Ground state of 29 particles with the Coulomb repulsion 1/r in a 2D harmonic trap

29 identical classical particles move in 2 dimensions, each with the energy U = ρ²/2 at distance ρ from the centre. Each of the 406 pairs adds v = 1/r, with r the straight-line distance. Enclose the lowest energy E₀ over all configurations.

Bounds are rounded outwards (lower ones down, upper ones up). Gaps come from the printed bounds.

The tangent in r² at r = 3.08 gives v ≥ 0.48701 − 0.017113r² (rounded outwards). As Σ_pairs r² ≤ 29 Σρ², each particle is left with U − 0.496277ρ² ≥ 0, and E₀ ≥ 197.7. A regular 29-gon at ρ = 2.53 has the distances 0.547, 1.088, 1.616, 2.125, 2.609, 3.062, 3.48, 3.857, 4.188, 4.471, 4.701, 4.876, 4.993, 5.053. Unrounded, they give v = 1.8279, 0.91933, 0.61894, 0.47067, 0.38333, 0.32656, 0.28738, 0.25930, 0.23877, 0.22369, 0.21274, 0.20510, 0.20027, 0.19792, with U = 3.20045, so E₀ ≤ 277.6.

The best of 600 numerical descents (one mirror line), with its particles grouped by ρ, and with distances and energies from the unrounded positions:
particles | ρ | azimuths φ (°) | nearest r | ΣU | Σv within
4 | 0.73 to 0.77 | 24 114 204 294 | 1.057 | 1.1169 | 5.1241
10 | 1.68 to 1.87 | 24 60 96 133 168 204 240 275 312 347 | 1.07 to 1.13 | 15.8894 | 21.6261
15 | 2.87 to 3.03 | 0 24 48 71 95 119 144 168 191 217 240 264 288 313 336 | 1.16 to 1.22 | 64.4602 | 34.5907
Pairs between rows add 23.5475 (1 with 2), 20.8180 (1 with 3), 57.2265 (2 with 3). The total, verified and rounded up, gives E₀ ≤ 244.400.

Let K(x, x′) = Σ_m K_m(ρ, ρ′) cos m(φ − φ′). If each K_m is a positive semidefinite form in a few functions of ρ, then Σ_ij K, with i = j included, is a sum of squares. Subtracting it and sharing the one-body terms among the pairs gives E₀ ≥ 406 min [v − 2K(x, x′) + W(x) + W(x′)] with W = [U − K(x, x)]/28. With functions adapted to the trial configuration above, a semidefinite program picks K at sampled positions, and the minimum is then bounded rigorously on small cells, and far out by the growth of U. Its dual, the relaxed optimum, is a pair distribution that no configuration need have. The table gives its (uncertified) particle count and mean ρ in zones cut midway between the rows above. Gaps are relative to 29a|v′(a)| = 25.0, with a = 1.16 the median nearest distance.
functions for m = 0, 1, … | relaxed optimum | lower bound | gap | seconds
4 2 2 1 1 | 6.88 at 1.02, 11.06 at 2.21, 11.06 at 2.76 | 231.5 | 52% | 6.7
5 3 3 2 2 2 1 1 | 5.86 at 0.98, 5.42 at 1.68, 17.72 at 2.75 | 239.65 | 19% | 7.6
6 5 4 4 3 3 3 2 2 1 1 1 1 | 3.38 at 0.73, 10.11 at 1.67, 15.51 at 2.88 | 243.499 | 3.6% | 6.0
9 7 6 6 6 5 5 4 4 3 3 3 2 2 1 1 1 1 | 4.88 at 0.84, 9.75 at 1.86, 14.37 at 2.95 | 244.252 | 0.59% | 14
11 9 9 8 8 8 7 7 6 6 5 5 4 4 4 3 3 3 2 2 2 1 1 1 | 4.3 at 0.79, 10.14 at 1.82, 14.56 at 2.95 | 244.288 | 0.45% | 53

A harmonic costs nothing on a thin ring where its own sum vanishes. On the trial's largest row, the unrounded angles give Σ_ij cos m(φ − φ′) = 0.002, 0.002, 3×10⁻⁶, 0.03, 0.02, 0.01, 0.0001, 8×10⁻⁵, 0.02, 0.09, 0.2, 0.0006, 0.07, 0.44 for m = 1 to 14. Most of the best kernel's gap of 0.112 is lost in passing from sampled positions to whole cells.

The number n of particles with ρ < 2.375 is 14 in the trial and 14.44 in the best kernel's relaxed optimum. Once n is fixed, pairs with two, one or no particles there can have separate minima. For n = 14 a new kernel gives 91 × 0.600311 + 210 × 0.601856 + 105 × 0.602859 ≥ 244.318. One more kernel is made for n = 0 to 13 together and one for n = 15 to 29 together (164 s in all), and each n takes the best bound from any kernel, the earlier ones included:
n | E, at least
0 to 11 | 244.498
12 | 244.435
13 | 244.372
14 | 244.318
15 | 244.325
16 | 244.350
17 | 244.374
18 | 244.398
19 to 29 | 244.423
Bounds above 244.400 rule out all but n = 13 to 18 for a ground state. In all, 244.318 ≤ E₀ ≤ 244.400, a gap of 0.33% against the tangent's 187%.